Young-diagram inequalities for an SU(3) strip with four sites and two squares per cell

For each n ∈ ℤ, the sites aₙ, bₙ, cₙ and dₙ have three states (colours), P swaps two sites, and

H = Σₙ [P(aₙ, bₙ) + P(aₙ, cₙ) + P(dₙ, aₙ₊₁) + P(aₙ, aₙ₊₁) + P(bₙ, dₙ) + P(cₙ, bₙ₊₁)].

Bound the ground-state energy per cell, e, in exact rationals.

Bounds and percentage ranges are rounded outwards (lower ends down, upper ends up), but values after ≈ are rounded to the nearest. The gap and percentages come from the printed bounds.

Averaged over n, let x = ⟨P(aₙ, bₙ)⟩, y = ⟨P(aₙ, cₙ) + P(dₙ, aₙ₊₁)⟩/2, z = ⟨P(aₙ, aₙ₊₁)⟩ and u = ⟨P(bₙ, dₙ) + P(cₙ, bₙ₊₁)⟩/2, so that e = x + 2y + z + 2u. A block here is two groups of sites, with one coupling inside each and one between them. The sum P(A) of all swaps in a group equals Σ(column − row) over the boxes of its Young diagram, which has at most three rows and is written by row lengths. The swaps across are P(A; B) = P(A ∪ B) − P(A) − P(B), and α⊗β → γ gives the diagrams of A, B and A ∪ B. A block's lowest level, averaged over its images under the lattice's symmetries, is a linear inequality on the means, and a linear program combines these.

Single bonds give x ≥ −1, y ≥ −1, z ≥ −1 and u ≥ −1, so e ≥ −1 − 2 − 1 − 2 = −6. Such blocks of three gain nothing in x, y, z and u alone.

Blocks of four sites:
- P(a₁, d₁; b₁, a₂) is least for [11]⊗[2] → [211], at −2 + 1 − 1 = −2, tied with [2]⊗[11] → [211] and [2]⊗[2] → [22], so x + y + z + u ≥ −2 (the last optimum had −4).
Then e = (x + y + z + u) + y + u ≥ −2 − 1 − 1 = −4. An optimal point is x = 0, y = −1, z = 0, u = −1. Such blocks of five or six gain nothing in x, y, z and u alone.

Bring in the uncoupled p = ⟨P(aₙ, bₙ₊₁) + P(bₙ, aₙ₊₁)⟩/2, which must cancel in the end:
- P(a₁, d₁, b₂, c₂, a₃; a₂) is least for [32]⊗[1] → [321], at 0 − 2 = −2, tied with [41]⊗[1] → [411], so x + 2y + 2z ≥ −2.
- P(a₁, c₁, a₂, d₂, a₃; b₂) is least for [32]⊗[1] → [321], at 0 − 2 = −2, tied with [41]⊗[1] → [411], so x + 2u + 2p ≥ −2.
- 2P(b₁, a₂; d₁) − P(b₁, a₂) is least for [11]⊗[1] → [111], at 2(−3 + 1) − (−1) = −3, tied with [2]⊗[1] → [21], so 2y + 2u − p ≥ −3.
Then e = (1/4)(x + 2y + 2z) + (1/2)(x + y + z + u) + (1/4)(x + 2u + 2p) + (1/2)(2y + 2u − p) ≥ −1/2 − 1 − 1/2 − 3/2 = −7/2 = −3.5. An optimal point is x = −1/2, y = −3/4, z = 0, u = −3/4, p = 0.

All two-group blocks of up to six among nine consecutive sites (ordered a₁, b₁, c₁, d₁, a₂, …), with 21 unknowns, give e ≥ −3.4021 from 15 inequalities, a separate certificate that is not printed. The uncoupled p was picked with hindsight, by trying subsets of the means in this program's certificate.

From above, take products of antisymmetrized blocks. A swap is −1 inside one, and between blocks its mean is the chance of equal colours. Periods of 1, 2 and 3 cells were searched.
- Single sites, repeated every two cells: give colour 1 to a₁, d₁, b₂, c₂ and colour 2 to b₁, c₁, a₂, d₂. Then x = 0, y = 0, z = 0 and u = 0, so e ≤ 0.
- Pairs, repeated every two cells: antisymmetrize a₁c₁ in colours {1, 2}, b₁d₁ in colours {1, 3}, a₂c₂ in colours {2, 3} and b₂d₂ in colours {1, 3}. Then x = 1/4, y = (2×1/4 − 2×1)/4 = −3/8, z = 1/4 and u = (−2×1 + 2×1/4)/4 = −3/8, so e ≤ −1.
- Up to three sites, repeated every three cells: antisymmetrize a₁b₁c₁ in a singlet, d₁a₂b₂ in a singlet, c₂b₃d₃ in a singlet and d₂a₃c₃ in a singlet. Then x = (−2×1 + 1/3)/3 = −5/9, y = (−4×1 + 2×1/3)/6 = −5/9, z = 1/3 and u = (4×1/3 − 2×1)/6 = −1/9, so e ≤ −14/9 ≈ −1.5556.

Numerically, weighted clusters of 9 sites certify e ≥ −2.921 (0.6 s for the best cluster tried), and a matrix-product state of bond dimension 32 certifies e ≤ −2.541 (5 s). The gap between the rational bounds −3.4021 (from all two-group blocks) and −14/9 is 1.85, about 41% of the best upper bound's depth below the infinite-temperature energy of 2. By the numerical bounds, the rational lower bound's own error is 26 to 47% of that gap.

The matrix-product state has x = −0.238, y = −0.438, z = −0.073, u = −0.677 and p = 0.441 (uncertified). Its excess over −7/2, which includes its own error, is the sum of each inequality's slack times its multiplier:

inequality | slack | multiplier | product
x + 2y + 2z ≥ −2 | 0.740 | 1/4 | 0.185
x + y + z + u ≥ −2 | 0.574 | 1/2 | 0.287
x + 2u + 2p ≥ −2 | 1.290 | 1/4 | 0.323
2y + 2u − p ≥ −3 | 0.329 | 1/2 | 0.165

These products, from the rounded means, add up to 0.960.